Proving the ground-state spin of a seven-site cluster with 10 bonds as the repulsion varies

The seven sites have one orbital each, and the 10 bonds are 1–2–3–4–5–6, 1–3, 1–7, 3–6, 3–7 and 5–7. The Hamiltonian is H = −t Σ hᵢⱼ + U Σ nᵢ↑nᵢ↓, where hᵢⱼ = Σσ (c†ᵢσ cⱼσ + h.c.) hops along a bond. Here t = −1, so energies are in units of |t|.

E(S) is the finite model's lowest energy with four electrons and total spin S. Which spin is lowest at each point of 6 ≤ U ≤ 24?

Lower bounds are rounded down, intervals where the spin is proved are rounded inwards, and those that contain a crossing outwards. Percentages come from the printed intervals.

The one-electron levels are −2.560, −1.344, −0.671, 0, 0.222, 1.265 and 3.089, so four free electrons close a shell below a gap of 0.673. Values on a grid prove nothing in between, but each E is a minimum of functions linear in U, and so is concave. It therefore lies above the chord through any two lower bounds, between their points, and below the straight line ⟨H(U)⟩ of any one trial state, whose slope is that state's number of doubly occupied sites. The lower bounds below come from verified Cholesky factorizations (the numbers of multiplets are 196 for S = 0 and 210 for S = 1; 0.3 s in all), and the lines from the lowest state at each point, rounded upwards.

U | E(0) ≥ | line above E(0) | E(1) ≥ | line above E(1) | other spins ≥
6 | −5.9282 | −6.6203 + 0.1154U | −5.8622 | −6.4163 + 0.0924U | −4.5753
8 | −5.7404 | −6.3509 + 0.0764U | −5.7107 | −6.2056 + 0.0619U | −4.5753
10 | −5.6119 | −6.1515 + 0.054U | −5.6065 | −6.0449 + 0.0439U | −4.5753
12 | −5.5190 | −5.9992 + 0.0401U | −5.5309 | −5.921 + 0.0326U | −4.5753
16 | −5.3939 | −5.7844 + 0.0245U | −5.4294 | −5.7457 + 0.0198U | −4.5753
24 | −5.2585 | −5.5396 + 0.0118U | −5.3200 | −5.5466 + 0.0095U | −4.5753

The lines above E(1) from U = 16 and 24 meet at U ≈ 19.330, at a height of −5.3630. The nearest rival chord, under E(0), is at −5.3375 there and clears both ends too, so S = 1 on that whole interval. Between U = 10 and 12, the chord under E(1) minus the line −6.1515 + 0.054U above E(0) goes from 0.0050 to −0.0274, which gives S = 0 from 10 up to 10.30. Between U = 12 and 10, the chord under E(0) minus the line −5.921 + 0.0326U above E(1) goes from 0.0108 to −0.0169, which gives S = 1 from 12 down to 11.23. The points were chosen one at a time, each near the middle of a long stretch that was still open. Using every interval's chords and the lines from its two ends, they decide this much:

point added | proved | share of the range left open
6 and 24 | S = 0 on (6, 6.77); S = 1 on (21.84, 24) | 84%
16 | S = 0 on (6, 6.91); S = 1 on (14.96, 24) | 45%
12 | S = 0 on (6, 7.09); S = 1 on (11.7, 24) | 26%
10 | S = 0 on (6, 7.27) and (9.5, 10.3); S = 1 on (11.23, 24) | 18%
8 | S = 0 on (6, 10.3); S = 1 on (11.23, 24) | 5.2%

The singlet and the triplet cross somewhere in 10.30 ≤ U ≤ 11.23. At U = 10 their lines' slopes are 0.054 and 0.0439, so raising U favours the triplet.